A moment bootstrap for the infinite-U Hubbard model on a chain with triangles, four-rings and four sites per cell at n = 1/2

Spin-½ electrons move on an infinite one-dimensional lattice with sites A, B, C and D in each cell, and the operators c are projected so that no site is doubly occupied. Each cell's bonds, with the far end's cell offset in brackets, are of five types:
  α: A–C, C–D
  β: A–D
  γ: B–C
  δ: C–C(1)
  ζ: D–A(1)
Coordination numbers are 3 for A and D, 1 for B, and 5 for C.

  H = −Σ_bonds t T_ij,

with T_ij = Σ_σ (c†_iσ c_jσ + h.c.) and n_i = n_i↑ + n_i↓. Here t = −1. There are n = 1/2 electrons per site, or 2 per cell, and e is the ground-state energy per site. Which families of operators raise the lower bound on e most?

Bounds on e are rounded outwards (lower ones down, upper ones up), and a tiny safety margin can shift even round values. Gaps and percentages come from the rounded bounds.

For any operators O_a, the matrix ⟨O_a† O_b⟩ is positive semidefinite. The expectation values (moments) of a ground state averaged over the symmetries of H obey this. So the least energy of all symmetric moments that do, and that have the given density, is a lower bound, which a sum of squares certifies. Sites are named by position, so B1 is site B of cell 1. The equations of motion
  [c↑(A1), H] = [c↑(D0) + c↑(C1) + c↑(D1)] − 0.5 n(A1) [c↑(D0) + c↑(C1) + c↑(D1)] + (S(A1)·σ [c(D0) + c(C1) + c(D1)])↑,
  [c↑(B0), H] = c↑(C0) − 0.5 n(B0) c↑(C0) + (S(B0)·σ c(C0))↑,
  [c↑(C1), H] = [c↑(C0) + c↑(A1) + c↑(B1) + c↑(D1) + c↑(C2)] − 0.5 n(C1) [c↑(C0) + c↑(A1) + c↑(B1) + c↑(D1) + c↑(C2)] + (S(C1)·σ [c(C0) + c(A1) + c(B1) + c(D1) + c(C2)])↑
suggest which O to try, with S_i the spin at i and σ the Pauli matrices.

Positive density matrices on single bonds, kept throughout, give e ≥ −1.5001. At that optimum the amplitudes g = ⟨c†_i↑ c_j↑⟩ around site C have Σg² = 5 × 0.250² ≈ 0.313, above Pauli's limit ⟨n↑⟩(1 − ⟨n↑⟩) = 0.250 × 0.750 ≈ 0.188. Operators are taken from windows: those of radius 0 to 2, counted in bonds, around the sites A0 C0 hold 2, 7 and 14 sites. Taking as O every c_i and c†_i in the largest window gives −0.9420. That optimum has Σg² = 2 × 0.103² + 0.193² + 2 × 0.149² ≈ 0.103. The site is empty, spin up or spin down with probabilities 0.419, 0.2905 and 0.2905, and Cauchy–Schwarz limits Σg² to 0.419 × 0.2905 ≈ 0.122. With windows of radius 0, 1 and 2 this bound is −1.5001, −1.0175 and −0.9420.

Upper bounds come from trial states. Uncorrelated sites, filled at random, have energy 0. A Fermi sea with one fixed spin direction on each site (a net spin of 0.25 per site) gives e ≤ −0.7105. Matrix-product states of bond dimension 16, 40 and 100 give e ≤ −0.7151, −0.7200 and −0.7216. A gap is the distance from a lower bound to −0.7216, relative to the energy 0.7216 gained over the uncorrelated sites.

Each round now tries every remaining family and keeps the best. One-site operators fill the window of radius 2, and the others that of radius 1, which has 8 bonds. Here a pair i, j is a bond; a triple i, j, k is any three connected sites; l is two bonds from i; ñ_i = n_i − 2/3. Adjoints and all spin components are included. The 4-site ρ is the density matrix of the sites A0 B0 C0 D0 and C0 D0 A1 C1. A ground state also has ⟨[H, O]⟩ = 0, which is tried for number-conserving O of low degree whose equation needs no new moments. Trials above a size limit were skipped. Each entry is the rise of the rounded lower bound, in percent of the distance 0.2204 from −0.9420 to the upper bound, and 0 stands for anything under 0.05.
family | new moments at first | round 1 | round 2 | round 3 | round 4 | round 5 | round 6
{n_i, S_i, c†_i c_j} | 192 | 55.5 | 1.7 | 0.1 | 0.2 | 0 | 0.1
c_i c_j | 39 | 0 | 0.7 | 0 | 0 | 0 | 0
ñ_i c_j | 133 | 43.7 | 3.7 | kept | kept | kept | kept
S_i c_j | 181 | 69.0 | kept | kept | kept | kept | kept
S_i S_j | 44 | 0 | 0 | 0 | 0 | 0 | 0
c†_i c_j c_k | 1247 | 38.0 | not tried | not tried | not tried | not tried | not tried
c_i c_l | 90 | 0 | 0 | 0 | 0 | 0 | 0
ñ_i c_l | 216 | 1.4 | 0.2 | 1.3 | 1.2 | kept | kept
S_i c_l | 321 | 6.4 | 2.9 | 3.6 | kept | kept | kept
4-site ρ | 107 | 1.3 | 1.7 | 0.5 | 0.3 | 0.1 | 0.1
⟨[H, O]⟩ = 0 | 0 | no equations | 0 | 0.3 | 0.4 | 0.3 | kept
Once ñ_i c_j is in, the gain from ñ_i c_l grows from 0.2% to 1.3%. Most of what {n_i, S_i, c†_i c_j} offered in round 1 is also supplied by S_i c_j. Most of what ñ_i c_j offered in round 1 is also supplied by S_i c_j.

In the ladder each row adds to those above it. The last columns are some uncertified means at one optimum. Sums and limits use their unrounded values.
added | moments | largest matrix | seconds for this solve alone | lower bound | gap | T_ij on α | T_ij on β | T_ij on γ | T_ij on δ | T_ij on ζ | Σg² | its Cauchy–Schwarz limit
bonds only | 18 | 2 | <0.1 | −1.5001 | 108% | −1.000 | −1.000 | −1.000 | −1.000 | −1.000 | 0.313 | 0.125
c_i | 42 | 14 | <0.1 | −0.9420 | 31% | −0.411 | −0.709 | −0.772 | −0.597 | −0.868 | 0.103 | 0.122
S_i c_j | 223 | 30 | <0.1 | −0.7900 | 9.5% | −0.384 | −0.599 | −0.703 | −0.416 | −0.674 | 0.071 | 0.124
ñ_i c_j | 434 | 46 | 0.2 | −0.7819 | 8.4% | −0.375 | −0.596 | −0.699 | −0.419 | −0.662 | 0.070 | 0.124
S_i c_l | 907 | 68 | 0.8 | −0.7739 | 7.2% | −0.369 | −0.596 | −0.698 | −0.406 | −0.657 | 0.068 | 0.124
ñ_i c_l | 1264 | 90 | 1 | −0.7713 | 6.9% | −0.366 | −0.595 | −0.699 | −0.404 | −0.654 | 0.068 | 0.124
⟨[H, O]⟩ = 0 | 1264 | 90 | 1 | −0.7706 | 6.8% | −0.356 | −0.595 | −0.714 | −0.401 | −0.661 | 0.068 | 0.124
4-site ρ | 1288 | 90 | 1 | −0.7703 | 6.7% | −0.355 | −0.594 | −0.713 | −0.402 | −0.662 | 0.068 | 0.124

From the bound −0.7703 after round 6, leaving out c_i costs 0.0668; S_i c_j costs 0.0420; S_i c_l costs 0.0074; ñ_i c_j costs 0.0046; ñ_i c_l costs 0.0021; ⟨[H, O]⟩ = 0 costs 0.0007; 4-site ρ costs 0.0003.

The gap 0.0487 of the best bound splits among the terms of H by the difference of their uncertified means:
term | coefficient per site | mean in the bound | in the best trial state | part of the gap
T_ij on α bonds | 0.5 | −0.3548 | −0.3663 | −0.0058
T_ij on β bonds | 0.25 | −0.5945 | −0.6212 | −0.0067
T_ij on γ bonds | 0.25 | −0.7134 | −0.7066 | 0.0017
T_ij on δ bonds | 0.25 | −0.4016 | −0.3374 | 0.0161
T_ij on ζ bonds | 0.25 | −0.6618 | −0.4889 | 0.0432
These approximate parts add up to 0.0485.

Result: −0.7703 ≤ e ≤ −0.7216, a gap of 6.7%. The best mean-field energy found, −0.7105, is too high by 0.0111 to 0.0598.